Laser alignment of dibromoamine at 10 GW/cm²

Treat dibromoamine (SMILES BrNBr) as a rigid rotor with polarizabilities 12.25, 7.27 and 6.62 Å³ along its principal axes of inertia a, b and c (B3LYP/def2-TZVPPD), in a linearly polarized, nonresonant laser. With no angular momentum about the polarization, a state is a function of the polarization's direction n = (x, y, z) in that frame. In GHz, with L = −i n×∇ on the unit sphere, rounded rotational constants, a coupling of 0.3163 per Å³·GW/cm² and an isotropic shift dropped,

H = 28.86 L_x² + 1.255 L_y² + 1.208 L_z² − 17.8x² − 2.1y².

Ignoring nuclear spin, bound the ground level E, the distance δ to the lowest level that is odd under n → −n, and the alignment ⟨x²⟩. All claims are about this model, not about experiment.

Bounds, including derived ones, are rounded outwards (lower ones down, upper ones up). Percentages come from the printed numbers.

Write X = x², Y = y² and Z = z², so that X + Y + Z = 1. Since ‖(iL_x − w·yz)ψ‖² ≥ 0, L_x² ≥ w(Z − Y) − w²YZ for any real w, and cyclically for the other axes. The choices w = (−0.025, 3.08, −3.05) give

28.86 L_x² ≥ −0.7215(Z − Y) − 0.0180375YZ,
1.255 L_y² ≥ 3.8654(X − Z) − 11.905432ZX,
1.208 L_z² ≥ −3.6844(Y − X) − 11.23742XY,

so H ≥ U ≈ −10.2502X − 5.0629Y − 4.5869Z − 0.018YZ − 11.9054ZX − 11.2374XY. A quadratic on a triangle is lowest at a corner, or at a stationary point of an edge or of the inside. The corners give −10.2502, −5.0629 and −4.5869, and the stationary points −11.0684 at (0.738, 0, 0.262) and −11.0645 at (0.731, 0.269, 0). Hence E ≥ −11.069, where the potential alone gives −17.8.

The table shows what each square is worth, with the other w's optimized again. If the w's add to zero, U is the local energy of the exponential of a quadratic form, as in Barta's method. Slack is the distance to the best upper bound below, −10.187484033, relative to the zero-point energy 7.61.

choice | bound | slack
all three free | −11.069 | 12%
sum zero: (−0.025, 3.1, −3.075) | −11.070 | 12%
without 28.86 L_x² | −11.073 | 12%
without 1.255 L_y² | −12.82 | 35%
without 1.208 L_z² | −12.74 | 34%

Here the third free parameter gains almost nothing over Barta's form.

From above, |x|² has ⟨x²⟩ = 5/7 and energy 2.463·4/3 − 17.8·5/7 − 2.1/7, so E ≤ −9.730, too high by 6.0% of the zero-point energy. To converge, keep the spherical harmonics of one parity up to degree J (Ritz's upper bound), and among the rest replace the potential by −17.8. That lowers H and leaves only degree J + 2 coupled, while higher degrees lie above 1.208(J + 4)(J + 5) − 17.8.

J (even, odd) | E | odd level | δ | time
0, 1 | [−13.9, −6.6] | [−11.1, −8.6] | [−4.5, 5.3] | 10 ms
2, 3 | [−10.31, −9.95] | [−9.964, −9.913] | [−0.02, 0.40] | 10 ms
4, 5 | [−10.1882, −10.1841] | [−9.95198, −9.95165] | [0.2321, 0.2366] | 10 ms
6, 7 | [−10.187486, −10.187471] | [−9.95193320, −9.95193251] | [0.235537, 0.235554] | 20 ms
8, 9 | [−10.187484055, −10.187484033] | [−9.9519331470, −9.9519331436] | [0.235550, 0.235551] | 30 ms

This passes the three squares at J = 2. Without the laser δ would be 2.463, so it is now 0.096 of that. E is concave in the coefficient 17.8 of −x², with slope −⟨x²⟩. It is at least −10.04633 at 17.6 and −10.32909 at 18, and at most −10.18748 midway. So (−10.04633 + 10.18748)/0.2 ≤ ⟨x²⟩ ≤ (−10.18748 + 10.32909)/0.2, and the a axis of dibromoamine has 0.7057 ≤ ⟨x²⟩ ≤ 0.7081. The last Ritz state has means (0.707, 0.147, 0.146) for (X, Y, Z), uncertified.

Gaps and ratios use the printed bounds unless stated. Intermediate decimals and uncertified values are each rounded from full precision.